Limits on short-range order in an alloy on the square lattice

The infinite square lattice consists of the integer points (x, y), with metric R² = x² + y². A fraction θ of the sites hold solute atoms (n = 1), and the rest host atoms (n = 0). Each symmetry class of pairs has a mean P = ⟨nᵢnⱼ⟩ and a Warren–Cowley parameter α = (P − θ²)/(θ − θ²).

class | R² | example | pairs per site
1 | 1 | (0,0) to (1,0) | 2
3 | 4 | (0,0) to (2,0) | 2
5 | 8 | (0,0) to (2,2) | 2

Bound α₅ from both sides, over all arrangements with (θ, α₁, α₃) = (2/5, −0.35, 0.75), (1/2, −0.3, −0.3), (1/3, 0.25, −0.25), (1/4, −0.15, −0.2) or (1/3, −0.4, −0.4).

An inequality that holds in every state of a small cluster can be averaged over all the cluster's symmetry images. That makes it a linear constraint on the moments (θ, P₁, P₃, P₅) in any configuration, periodic or not. Below, a, b, c, … are the values on a cluster's sites, in order, and brackets give the classes of their pairs. Coexisting domains of periodic structures attain any weighted mean of their moments.

For (2/5, −0.35, 0.75), P = (4 + 6α)/25.
Trivially P₁ ≥ 0, so α₁ ≥ −2/3. Let I be solute atoms only where x − y ≡ 0 mod 4 (4-site cell), with moments (1/4, 0, 0, 1/4). Let II be solute atoms only where x + y ≡ 0 mod 2 (2-site √2×√2 cell), with moments (1/2, 0, 1/2, 1/2). The mixture (2/5) I + (3/5) II attains it.
On the pair a (0,0), b (1,0) [in class 1], L₁ = ⟨b(1−a)⟩ = θ − P₁ ≥ 0.
P₁ = θ − L₁ ≤ 2/5, so α₁ ≤ 1. Let III be the pure host, with moments (0, 0, 0, 0). Let IV be the pure solute, with moments (1, 1, 1, 1). The mixture (3/5) III + (2/5) IV attains it.

Now fix α₁ = −0.35, so that P₁ = 19/250.
On the straight row a (0,0), b (1,0), c (2,0) [ab, bc in class 1; ac in 3], the integer N = a+b+c has ⟨N⟩ = 3θ and ⟨N²⟩ = 3θ + 4P₁ + 2P₃, so (N−1)(N−2) ≥ 0 gives L₂ = 1 − 3θ + 2P₁ + P₃ ≥ 0.
P₃ = 3θ + L₂ − 1 − 2P₁ ≥ 6/125, so α₃ ≥ −7/15. Let V be solute atoms only where x − y ≡ 0 mod 3 (3-site cell), with moments (1/3, 0, 0, 1/6). Let VI be solute atoms only where x − y ≡ 0, 1 mod 4 (4-site cell), with moments (1/2, 1/4, 0, 1/2). The mixture (3/5) V + (12/125) II + (38/125) VI attains it.
On (0,0), (2,0) [in class 3], L₃ = ⟨b(1−a)⟩ = θ − P₃ ≥ 0.
P₃ = θ − L₃ ≤ 2/5, so α₃ ≤ 1. The mixture (69/250) III + (81/125) II + (19/250) IV attains it.

Now fix α₃ = 0.75, so that P₁ = 19/250 and P₃ = 17/50.
On (0,0), (2,0), (0,2) [ab, ac in 3; bc in 5], (b+c−a)(b+c−a−1) ≥ 0 gives L₄ = θ − 2P₃ + P₅ ≥ 0.
P₅ = 2P₃ + L₄ − θ ≥ 7/25, so α₅ ≥ 1/2. Let VII be solute atoms only where 2x + y ≡ 0, 1 mod 4 (4-site cell), with moments (1/2, 1/8, 1/4, 0). The mixture (123/500) III + (117/250) II + (6/25) VII + (23/500) IV attains it.
On (0,0), (2,2) [in class 5], L₅ = ⟨a(1−b)⟩ = θ − P₅ ≥ 0.
P₅ = θ − L₅ ≤ 2/5, so α₅ ≤ 1. The mixture (123/500) III + (147/250) II + (3/25) VI + (23/500) IV attains it. These bounds on α₅ span 30% of a lone pair's range, −2/3 to 1. They rule out α₅ = 0.

For (1/2, −0.3, −0.3), P = (1 + α)/4, so P₁ = 7/40 and P₃ = 7/40.
On the sites of L₄, (a+b+c−1)(a+b+c−2) ≥ 0 gives L₆ = 1 − 3θ + 2P₃ + P₅ ≥ 0.
P₅ = 3θ + L₆ − 1 − 2P₃ ≥ 3/20, so α₅ ≥ −2/5. Let VIII be solute atoms only where y ≡ 0, 1 mod 4 (4-site cell), with moments (1/2, 3/8, 1/4, 0). The mixture (13/20) VII + (3/10) VI + (1/20) VIII attains it.
P₅ = θ − L₅ ≤ 1/2, so α₅ ≤ 1. The mixture (1/80) III + (13/40) II + (13/20) VI + (1/80) IV attains it. These bounds on α₅ span 70% of a lone pair's range, −1 to 1.

For (1/3, 0.25, −0.25), P = (1 + 2α)/9, so P₁ = 1/6 and P₃ = 1/18.
On the square a (0,0), b (2,0), c (0,2), d (2,2) [ab, ac, bd, cd in 3; ad, bc in 5], N = a+b+c+d has ⟨N⟩ = 4θ and ⟨N²⟩ = 4θ + 8P₃ + 4P₅, so (N−1)(N−2) ≥ 0 gives L₇ = 1 − 4θ + 4P₃ + 2P₅ ≥ 0.
P₅ = (4θ + L₇ − 1 − 4P₃)/2 ≥ 1/18, so α₅ ≥ −1/4. Let IX be solute atoms only at (0,0), (3,0), (0,3), (3,3), with periods (4,0), (0,4) (16-site 4×4 cell), with moments (1/4, 1/8, 0, 0). The mixture (2/3) IX + (1/9) VII + (1/9) VI + (1/9) VIII attains it.
P₅ = θ − L₅ ≤ 1/3, so α₅ ≤ 1. The mixture (13/36) III + (1/18) II + (5/9) VI + (1/36) IV attains it. These bounds on α₅ span 83% of a lone pair's range, −1/2 to 1.

For (1/4, −0.15, −0.2), P = (1 + 3α)/16, so P₁ = 11/320 and P₃ = 1/40.
Trivially P₅ ≥ 0, so α₅ ≥ −1/3. Let X be solute atoms only where 2x − y ≡ 0, 3 mod 8 (8-site cell), with moments (1/4, 0, 0, 0). Let XI be solute atoms only where 3x + 2y ≡ 0, 1 mod 6 (6-site cell), with moments (1/3, 0, 1/6, 0). The mixture (1/20) III + (21/40) X + (11/40) IX + (3/20) XI attains it.
P₅ = θ − L₅ ≤ 1/4, so α₅ ≤ 1. The mixture (3/16) III + (5/8) I + (1/20) II + (11/80) VI attains it. These bounds on α₅ span 100% of a lone pair's range, −1/3 to 1.

For (1/3, −0.4, −0.4), P = (1 + 2α)/9, so P₁ = 1/45 and P₃ = 1/45.
P₅ = (4θ + L₇ − 1 − 4P₃)/2 ≥ 11/90, so α₅ ≥ 1/20. The mixture (4/45) X + (4/45) IX + (11/15) V + (4/45) VII attains it.
On a (−1,0), b (0,0), c (1,0), d (2,0), e (0,2), add these lines, whose means follow the arrows:
  e − (a + b + c) → −2θ
  2cd + ab + bc → 4P₁
  ac + bd → 2P₃
  −2de → −2P₅
  ae − ce → 0, in a further class 4, with R² = 5
Over 2⁵ states the least sum is −1, so L₈ = 1 − 2θ + 4P₁ + 2P₃ − 2P₅ ≥ 0.
P₅ = (1 − 2θ + 4P₁ + 2P₃ − L₈)/2 ≤ 7/30, so α₅ ≤ 11/20. The mixture (4/15) I + (3/5) V + (2/45) II + (4/45) VI attains it. These bounds on α₅ span 33% of a lone pair's range, −1/2 to 1. They rule out α₅ = 0.

The searches whose results were kept took 0.03 s, with candidate clusters and inequalities already listed.